Onsager's lower bound for Rh⁸⁺

Rh⁸⁺ (rubidium-like rhodium) has 37 electrons and a fixed nucleus, with H = Σᵢ(−½∇ᵢ² − 45/rᵢ) + W (continuum, nonrelativistic, atomic units), where W sums 1/rᵢⱼ over 666 pairs. Bound its lowest energy E by replacing W with a one-electron potential.

Bounds are rounded outwards (lower ones down, upper ones up). Gaps and percentages come from the printed numbers.

The Hartree–Fock determinant [Kr] 4d ²D gives E ≤ −4669. Its repulsion, 1590, is a spherical Hartree energy of 1720 less X = 130 for exchange and self-interaction. Dropping W leaves hydrogenic shells with 2, 8, 18 and 9 electrons, so E ≥ −45²(2/2 + 8/8 + 18/18 + 9/32) ≥ −6645.

Smear each electron into a unit cloud ∝ exp(−|x − xᵢ|²/s²). By Newton's theorem two clouds repel by at most 1/rᵢⱼ, and the 37 clouds minus any screening charge σ have positive Coulomb energy, a square that we drop. If σ is a sum of Gaussians with charges q and radii a,

W ≥ Σᵢu(rᵢ) − D,  u(r) = Σq erf(r/√(a² + s²))/r − 1/(√(2π)s),  D = ΣΣqq′/√(π(a² + a′²)).

The electrons are now independent, so E is at least the sum of the 37 lowest levels of −½∇² − 45/r + u, less D. One Gaussian, with q = 31.1, a = 0.26 and s = 0.087, makes u = 31.1 erf(r/√0.075169)/r − 1/(0.087√(2π)) and D = 31.1²/(0.26√(2π)) ≤ 1484.09. Sturm counts bound the levels from below, per electron: 1s² −889.93, 2s² −140.47, 2p⁶ −137.60, 3s² −31.59, 3p⁶ −28.47, 3d¹⁰ −21.25, 4s² −15.70, 4p⁶ −14.66, 4d −12.63, so E ≥ −3464.89 − 1484.09 ≥ −4949.

Mean radii run from 0.034 to 1.1, so let each electron take, at each r, the allowed s that makes u largest. Each row refits the parameters (the first four rows start from the later ones), and its gap is measured from −4669.

Gaussians in σ | total charge | allowed widths | E ≥ | gap | gap/X | seconds
1 | 31.1 | 0.087 | −4949 | 280 | 2.15 | 0.6
4 | 36.8 | 0.074 | −4892 | 223 | 1.72 | 0.5
4 | 37 | 0.044, 0.13 | −4826 | 157 | 1.21 | 0.6
4 | 36.96 | 0.04, 0.097, 0.24 | −4810 | 141 | 1.08 | 0.8
1 | 29.6 | all | −4890 | 221 | 1.70 | 0.5
2 | 34.1 | all | −4802 | 133 | 1.02 | 0.5
3 | 36.5 | all | −4792 | 123 | 0.946 | 1
4 | 36.9 | all | −4791 | 122 | 0.938 | 2

Of the first row's gap, more Gaussians alone remove 20%, free widths alone 21%, and both 56%.

With the single width 0.074, (q, a) = (1.1, 0.077), (6.4, 0.11), (17.5, 0.29), (11.8, 0.81) gives D ≤ 1576.80 and, per electron, the lower bounds 1s² −871.74, 2s² −133.54, 2p⁶ −128.16, 3s² −30.74, 3p⁶ −27.61, 3d¹⁰ −20.62, 4s² −12.34, 4p⁶ −11.30, 4d −9.43, so E ≥ −3314.77 − 1576.80 ≥ −4892.

The last row's (q, a) = (1.8, 0.034), (6.2, 0.1), (16.9, 0.29), (12, 0.8) gives D ≤ 1681.78 (the unrounded sum of self-energies near 38.0, 153, 393, 71.8 and cross terms near 119, 118, 30.4, 385, 104, 269). At a few radii, with one term for each Gaussian and the smeared electron's self-energy last, adding the terms as rounded:

r | best s | u(r) | screened charge 45 − ru
0.02 | 0.024 | 45 + 67 + 65 + 17 − 17 = 177 | 41.5
0.05 | 0.032 | 31.3 + 61.9 + 64.7 + 16.9 − 12.5 = 162.3 | 36.9
0.1 | 0.048 | 17.7 + 49.5 + 62.5 + 16.8 − 8.3 = 138.2 | 31.2
0.2 | 0.080 | 9.0 + 30.2 + 55.2 + 16.5 − 5.0 = 105.9 | 23.8
0.5 | 0.17 | 3.60 + 12.40 + 32.60 + 14.71 − 2.35 = 60.96 | 14.5
1 | 0.37 | 1.80 + 6.20 + 16.86 + 10.70 − 1.08 = 34.48 | 10.5
2 | 0.84 | 0.90 + 3.10 + 8.44 + 5.91 − 0.47 = 17.88 | 9.2

Its lowest levels, beside those of the bare nucleus:

subshell | electrons | −45²/2n² | level ≥ | running sum
1s | 2 | −1013 | −841.55 | −1683.10
2s | 2 | −253 | −126.96 | −1937.02
2p | 6 | −253 | −119.07 | −2651.44
3s | 2 | −113 | −28.07 | −2707.58
3p | 6 | −113 | −24.79 | −2856.32
3d | 10 | −113 | −18.57 | −3042.02
4s | 2 | −63.3 | −8.45 | −3058.92
4p | 6 | −63.3 | −7.33 | −3102.90
4d | 1 | −63.3 | −5.40 | −3108.30

So E ≥ −3108.30 − 1681.78 ≥ −4791, and the gap of 122 is 2.6% of the upper bound's size and 7.7% of the repulsion. Deleting each Gaussian in turn, without refitting, costs 40, 203, 486 and 78.

Evaluating each step in the determinant splits the gap (uncertified):

source | first row | last row
smearing | 132.2 | 53.0
square: clouds about their spherical mean | 89.2 | 66.3
square: that mean minus σ | 47.2 | 0.5
the rest: orbital relaxation, mesh and rounding | 11.4 | 2.2

The hole energy, u minus the potential of σ, stands in for exchange. Per electron:

orbital | ⟨r⟩ | s there | exchange | hole energy | ratio
1s | 0.034 | 0.027 | −15.5 | −23.3 | 1.5
2s | 0.15 | 0.064 | −5.95 | −10.4 | 1.7
2p | 0.13 | 0.058 | −5.84 | −11.6 | 2.0
3s | 0.40 | 0.14 | −2.74 | −4.90 | 1.8
3p | 0.39 | 0.14 | −2.59 | −5.04 | 1.9
3d | 0.37 | 0.13 | −2.31 | −5.12 | 2.2
4s | 0.96 | 0.36 | −0.995 | −2.00 | 2.0
4p | 1.0 | 0.37 | −0.833 | −1.91 | 2.3
4d | 1.1 | 0.41 | −0.710 | −1.67 | 2.4

Summed over the determinant's electrons, hole energies overshoot exchange by 16, 43, 47 and 9.4 in shells n = 1, 2, 3 and 4. The gap is 25 times the 4d orbital's binding energy, 4.97, far too coarse for ionization energies.